Quantum Max Cut on a 4-regular graph with 9 vertices and 18 edges

On 9 qubits, hᵢⱼ = (1 − SWAPᵢⱼ)/2 projects on a singlet. Bound the top eigenvalue λ of Σ hᵢⱼ over the 18 edges 1–2, 1–3, 1–7, 1–8, 2–3, 2–5, 2–9, 3–4, 3–6, 4–5, 4–6, 4–8, 5–6, 5–9, 6–7, 7–8, 7–9, 8–9.

Bounds are rounded outwards (lower ones down, upper ones up). Percentages come from the printed bounds, and the share of λ that the matching achieves is rounded down.

Any state's score bounds λ from below. A maximum cut, {1,2,4,6,9} | {3,5,7,8}, misses 1–2, 2–9, 4–6, 7–8, and scores 14/2 as a product state. Singlets on the matching 1–8, 2–9, 3–6, 4–5 leave 1/4 on the other edges, and score 4 + 14/4 = 7.5.

From above, a star of d edges has Σh ≤ (d+1)/2, so the positive parts of 2⟨h⟩ − 1 form a fractional matching. Its dual, yᵢ + yⱼ ≥ 1 with y = 1/2 on every vertex, gives λ ≤ (18 + 4.5)/2 = 11.25.

Squares of Hermitian operators are nonnegative, and expand by h² = h and {hᵢⱼ, hᵢₖ} = (hᵢⱼ + hᵢₖ − hⱼₖ)/2. Images are under the 8 symmetries generated by (4 6)(7 8), (1 3)(4 7)(5 9)(6 8) and (1 5)(3 9)(4 7)(6 8).
  (2 − (h₁₇ + h₆₇ + h₇₉))² = 4 − 2(h₁₇ + h₆₇ + h₇₉) − 0.5(h₁₆ + h₁₉ + h₆₉), weight 3, 4 images
  (3 − 2(h₁₂ + h₁₃ + h₂₃))² = 9 − 6(h₁₂ + h₁₃ + h₂₃), weight 2, 2 images
  (3 − 2(h₁₇ + h₁₈ + h₇₈))² = 9 − 6(h₁₇ + h₁₈ + h₇₈), weight 1, 4 images
The weighted sum is ≥ 0, with constant 4×3×4 + 2×2×9 + 4×9 = 120. Dropping non-edges, each coefficient of −h should reach 12:
  1–2, 2–3, 2–5, 2–9: 2×6 = 12
  1–3, 5–9: 2×6 = 12
  8 edges like 1–7: 3×2 + 6 = 12
  4–6, 7–8: 2×6 = 12
  4–8, 6–7: 2×3×2 = 12
So λ ≤ 120/12 = 10.

Diagonalization certifies 9.11599 ≤ λ ≤ 9.11600. Measured from the lower end, the stars are 23% off and these squares 9.7%. At level k of a hierarchy, a semidefinite program finds the best sum of squares of degree-k polynomials in Paulis or swaps:
  Pauli level 1 (10 moments): λ ≤ 12.5001, 37% off
  swap level 1 (78 moments): λ ≤ 9.4645, 3.8% off
  Pauli level 2 (78 moments): λ ≤ 9.3183, 2.2% off
  swap level 1 plus products of two edges (271 moments, 0.4 s): λ ≤ 9.11600, <0.001% off

Uncertified ⟨h⟩ at swap level 1 (in brackets, the top eigenstate), for one edge of each symmetry class: 0.47 (0.35) on 1–2, 0.52 (0.61) on 1–3, 0.61 (0.63) on 1–7, 0.17 (0.09) on 4–6, 0.67 (0.64) on 4–8. The relaxation puts 12.307 on the 36 pairs within {1…9}, where a total spin ≥ 1/2 allows (9 − 1)(9 + 3)/8 = 12. That constraint alone gives 9.2978, closing 48% of the gap.

Total spin 9/2 scores 0. For each lower total spin S, the top eigenvalue, and its bound from swap level 1 with ⟨hS²⟩ = S(S+1)⟨h⟩ imposed:
  S = 7/2, irrep [8,1], dimension 9 − 1 = 8: x/2 ≈ 3.281, where x² − 9x + 16 = 0; bound 3.400
  S = 5/2, irrep [7,2], dimension 36 − 9 = 27: x/2 ≈ 6.062, where x² − 16x + 47 = 0; bound 6.202
  S = 3/2, irrep [6,3], dimension 84 − 36 = 48: 7.944; bound 8.149
  S = 1/2, irrep [5,4], dimension 126 − 84 = 42: 9.116; bound 9.298
Only S = 1/2 has a bound reaching λ.

By the printed squares alone, the matching achieves 7.5/10 ≥ 75.0% of λ.